The Hartree–Fock weight in oxazole, from energy moments

Oxazole, C₃H₃NO, is the planar ring O–CH–N–CH–CH, numbered 1 to 5 in that order. The ring atoms lie on a circle in the yz plane, with z pointing from its centre to O1 and numbers increasing from +z towards +y, and outside bonds are radial. It has O1–C2 = 1.35, C2–N3 = 1.30, N3–C4 = 1.37, C4–C5 = 1.38, C5–O1 = 1.34 and C–H = 1.09 Å. Ĥ is the Coulomb Hamiltonian of 6 π electrons (30 more are frozen) in 5 orbitals: π₁² π₂² π₃² of Hartree–Fock (RHF) in cc-pVDZ, and the 2 virtual π combinations closest to the STO-3G space. Its rounded integrals define a finite-basis problem, not the continuum one. Energies are in mEh, with totals counted from E(RHF) = −244.641 Eh. The Fock levels are π₁ −662 (57% on O1), π₂ −447 (46% on N3), π₃ −337 (40% on C5), π₄ 235 (37% on C2) and π₅ 328 (39% on C4). Percentages are uncertified weights of orbitals on atoms and, below, of vectors in excitations i → a of the RHF determinant (only the largest are listed).

ψ is the lowest of 50 ¹A′ states (in Cs), with energy E₀. Bound w = |⟨Φ|ψ⟩|², for the RHF determinant Φ, from its Lanczos coefficients a_k (diagonal) and b_k, which encode its energy moments, and a sharp floor under the second level. Bounds are rounded outwards. Widths are taken from the printed bounds; other table entries, intermediate steps and diagnostics use unrounded values.

As exceptions, (V/D)², the share of the variance and the share of the slack come from the printed numbers.

The second ¹A′ level (30% π₃ → π₅), rounded down, is β = 271. A verified Cholesky factorization of Ĥ − β plus a rank-one term proves that only ψ lies below it (this step needs the whole matrix, and is not timed below). So w is Φ's whole weight below 271. These are the heaviest excitations in ψ, each with the norm V and mean energy D of its part of ĤΦ, and the first-order weight (V/D)² (all uncertified):
excitation | coupling V | energy D | (V/D)² | weight in ψ
π₃² → π₄² | 80 | 655 | 0.015 | 0.016
π₂ π₃ → π₄ π₅ | 93 | 872 | 0.011 | 0.015
π₁ π₃ → π₄ π₅ | 66 | 1089 | 0.0037 | 0.0061
π₃² → π₅² | 80 | 846 | 0.0089 | 0.0061
π₂² → π₅² | 72 | 1010 | 0.0051 | 0.0056

Their V² make up 69% of the variance, b₁² = 212.21². With a₁ = 0, Cantelli's inequality gives w ≥ 271²/(271² + 212.21²) ≈ 0.619. Next, a₂ = 900.94, so the Ritz values are 450.47 ∓ √(450.47² + 212.21²) = −47.48 and 948.42. As E₀ is below the first, averaging (Ĥ − 948.42)² in Φ gives w ≤ (212.21² + 948.42²)/995.90² ≈ 0.953 (Gauss). For the other side, the pivots of the Lanczos matrix minus β start from d₁ = −271, with d₂ = 900.94 − 271 + 212.21²/271 = 796.1. Closing the chain with a* = β + b₂²/d₂ = 271 + 359.80²/796.1 = 433.6 makes β an eigenvalue, with the levels −63.9, 271 and 1127.5 (Gauss–Radau) and the lowest eigenvector (1, −0.3012, 0.2178). No spectrum with these moments has less weight below β (Chebyshev–Markov–Stieltjes), so w ≥ 1/(1 + 0.3012² + 0.2178²) ≈ 0.878.

Repeating this for 7 steps (0.4 ms to find a_k and b_k), the lowest levels also enclose E₀ (Lehmann, Ritz). The last column uses the uncertified w = 0.93600:
k | a_k | b_k | d_k | a* | E₀ ≥ | E₀ ≤ | w ≥ | w ≤ | width/(1 − w)
1 | 0 | 212 | −271 | 105 | −166.2 | 0 | 0.619 | 1 | 6.0
2 | 901 | 360 | 796 | 434 | −64.0 | −47.4 | 0.878 | 0.953 | 1.2
3 | 1470 | 620 | 1037 | 642 | −54.8 | −51.8 | 0.923 | 0.941 | 0.28
4 | 1717 | 640 | 1075 | 652 | −53.22 | −52.70 | 0.9334 | 0.9373 | 0.061
5 | 1511 | 459 | 859 | 516 | −52.943 | −52.873 | 0.93563 | 0.93628 | 0.010
6 | 1087 | 420 | 571 | 580 | −52.914 | −52.901 | 0.93592 | 0.93606 | 0.0022
7 | 1226 | 483 | 646 | 631 | −52.9087 | −52.9065 | 0.935983 | 0.936012 | 0.00045

At k = 3, 72% of the slack is in the lower bound, whose spectrum puts 0.030 at 271. The true second level has 4.0×10⁻⁵, and the heaviest excited levels have 0.0097 at 592 (33% π₁ → π₅), 0.0078 at 616 (35% π₁ → π₅) and 0.013 at 754 (28% π₂ π₃ → π₄ π₅), uncertified. Lowering β to 109 or 12 would leave w ≥ 0.888 or 0.719. Knowing E₀ = −52.91 would give Eckart's w ≥ 271/323.91 ≈ 0.836, and Gordon's w ≤ 1/(1 + (52.91/212.21)²) ≈ 0.942, and then [0.926, 0.938] at k = 2, [0.9343, 0.9363] at k = 3 and [0.93569, 0.93605] at k = 4.